Quantum bond vibrations in a C₁₆H₁₄²⁻ skeleton with one six-membered ring and one seven-membered ring

In a Su–Schrieffer–Heeger model without Coulomb terms, 18 π electrons in all, each of spin ½, move on 16 carbon atoms, bonded along 1–2–3–4–5–6–7–8–9–10–11–12–13–14–9, 5–15–16, 10–15. The one-electron matrix h has −t on each of the 17 bonds, and each t is the coordinate of its own untruncated oscillator, with the potential (t − 1)²/κ and the quantum ω. In units of an unstrained bond's hopping, κ = 0.5 and ω = 0.1. Enclose the ground energy E, counted from the free oscillators' zero-point energy.

Bounds are rounded outwards (lower ones down, upper ones up), and both terms of a bond's energy are rounded so as to lower it. The tables' gaps come from the printed numbers.

At t = 1, det(x + h) = x¹⁶ − 17x¹⁴ + 114x¹² − 389x¹⁰ − 2x⁹ + 726x⁸ + 12x⁷ − 738x⁶ − 24x⁵ + 381x⁴ + 18x³ − 83x² − 4x + 4. The occupied Hückel levels are −2.381, −1.941, −1.575, −1.527, −1.207, −0.918, −0.657, −0.224, 0.294, which before rounding give −20.271. A Lewis structure that doubles 1–2, 3–4, 5–6, 7–8, 9–14, 10–11, 12–13, at t = 1.5, gives E ≤ −7·2.5 = −17.5.

At any geometry the electrons' energy is at least −tr|X| + 2μ, with X = h − μ, and tr|X| ≤ tr(A + XA⁻¹X)/2 for every matrix A > 0. That is quadratic in the t's, so H lies above a set of softened harmonic oscillators. For μ = 0 and a diagonal A, each atom adds −A/2. A bond gains −ct², with c the mean of 1/A on its two atoms, and its ground energy is −c/(1 − κc) + (ω/2)(√(1 − κc) − 1).
A = 2, as in McClelland's bound, gives E ≥ −16·1 − 17(0.6667 + 0.0067) = −27.4478. Better, take A = 1.4 on the two atoms with one bond, 1.9 on the ten atoms with two bonds and 2.3 on the four atoms with three bonds:
one bond of type 1–2: c = 165/266, 1 − κc = 367/532, energy −0.8992 − 0.0085
one bond of type 1–3: c = 185/322, 1 − κc = 459/644, energy −0.8062 − 0.0078
seven bonds of type 2–2: c = 10/19, 1 − κc = 14/19, energy −0.7143 − 0.0071
five bonds of type 2–3: c = 210/437, 1 − κc = 332/437, energy −0.6326 − 0.0065
three bonds of type 3–3: c = 10/23, 1 − κc = 18/23, energy −0.5556 − 0.0058
So E ≥ −(2·1.4 + 10·1.9 + 4·2.3)/2 − 1·0.9077 − 1·0.814 − 7·0.7214 − 5·0.6391 − 3·0.5614 = −27.1512.

From above, relaxing the bonds to t = 1 + κp, with p the bond order, moves the levels to −3.03, −2.52, −2.07, −1.99, −1.57, −1.24, −0.93, −0.29, 0.35, at an elastic cost of 3.166. From the unrounded levels, that determinant gives E ≤ −23.419, and mixing in states with one phonon and one electron–hole pair gives E ≤ −23.469 (20 ms). The unrounded levels' HOMO–LUMO gap goes from 0.396 to 0.639. The tables give upper minus lower bound relative to the upper bound's gain over Hückel, here 3.198. The choice A = |X|, with μ at the Fermi level, makes the inequality exact at one geometry. At the relaxed one its diagonal is 1.31, 1.83, 1.69, 1.71, 1.98, 1.67, 1.75, 1.63, 2.04, 1.98, 1.74, 1.75, 1.77, 1.71, 2.05, 1.30. The first two rows are worked above, and each later bound is a separate certificate with a full matrix A.
A | E ≥ | gap
a number | −27.4478 | 124%
by number of bonds | −27.1512 | 115%
|X| with every t ≈ 1.30 | −23.886 | 13%
|X| at the relaxed geometry | −23.664 | 6.1%
optimized (20 ms) | −23.652 | 5.7%

At the relaxed geometry the comparison potential touches the true one and is convex, so for classical nuclei that geometry is the global minimum (to 10⁻⁶ in energy). The optimized A leaves frequencies of 0.59 to 0.87 times ω. Against the determinant it loses 0.233, 3.8% of that in the potential's minimum and 96.2% in zero-point energy, while the phonon admixture gains 0.050. Uncertified:
bonds | Hückel p | relaxed t | mean t in the lower bound
1–2 | 0.76 | 1.40 | 1.40
2–3 | 0.59 | 1.28 | 1.27
3–4 | 0.59 | 1.30 | 1.30
4–5 | 0.64 | 1.33 | 1.31
5–6 | 0.45 | 1.21 | 1.22
5–15 | 0.42 | 1.19 | 1.19
6–7 | 0.71 | 1.37 | 1.36
7–8 | 0.57 | 1.27 | 1.28
8–9 | 0.54 | 1.28 | 1.27
9–10 | 0.51 | 1.25 | 1.25
9–14 | 0.56 | 1.27 | 1.27
10–11 | 0.65 | 1.33 | 1.32
10–15 | 0.38 | 1.17 | 1.18
11–12 | 0.65 | 1.32 | 1.32
12–13 | 0.63 | 1.31 | 1.31
13–14 | 0.69 | 1.35 | 1.34
15–16 | 0.81 | 1.42 | 1.41

one change | range of relaxed t | E ≥, relaxed A | E ≥, optimized A | E ≤ | gap
ω = 0.03 | as above | −23.493 | −23.492 | −23.435 | 1.8%
ω = 0.3 | as above | −24.152 | −24.074 | −23.550 | 16%
ω = 0.5 | as above | −24.640 | −24.458 | −23.617 | 25%
ω = 1 | as above | −25.859 | −25.326 | −23.745 | 46%
κ = 0.1 | 1.04 to 1.08 | −20.954 | −20.953 | −20.910 | 6.7%
κ = 0.2 | 1.07 to 1.16 | −21.633 | −21.631 | −21.549 | 6.4%
κ = 0.3 | 1.11 to 1.25 | −22.311 | −22.306 | −22.188 | 6.2%
κ = 1.2 | 1.36 to 2.05 | unstable | −28.365 | −27.970 | 5.1%
κ = 1.5 | 1.42 to 2.33 | unstable | −30.417 | −29.912 | 5.2%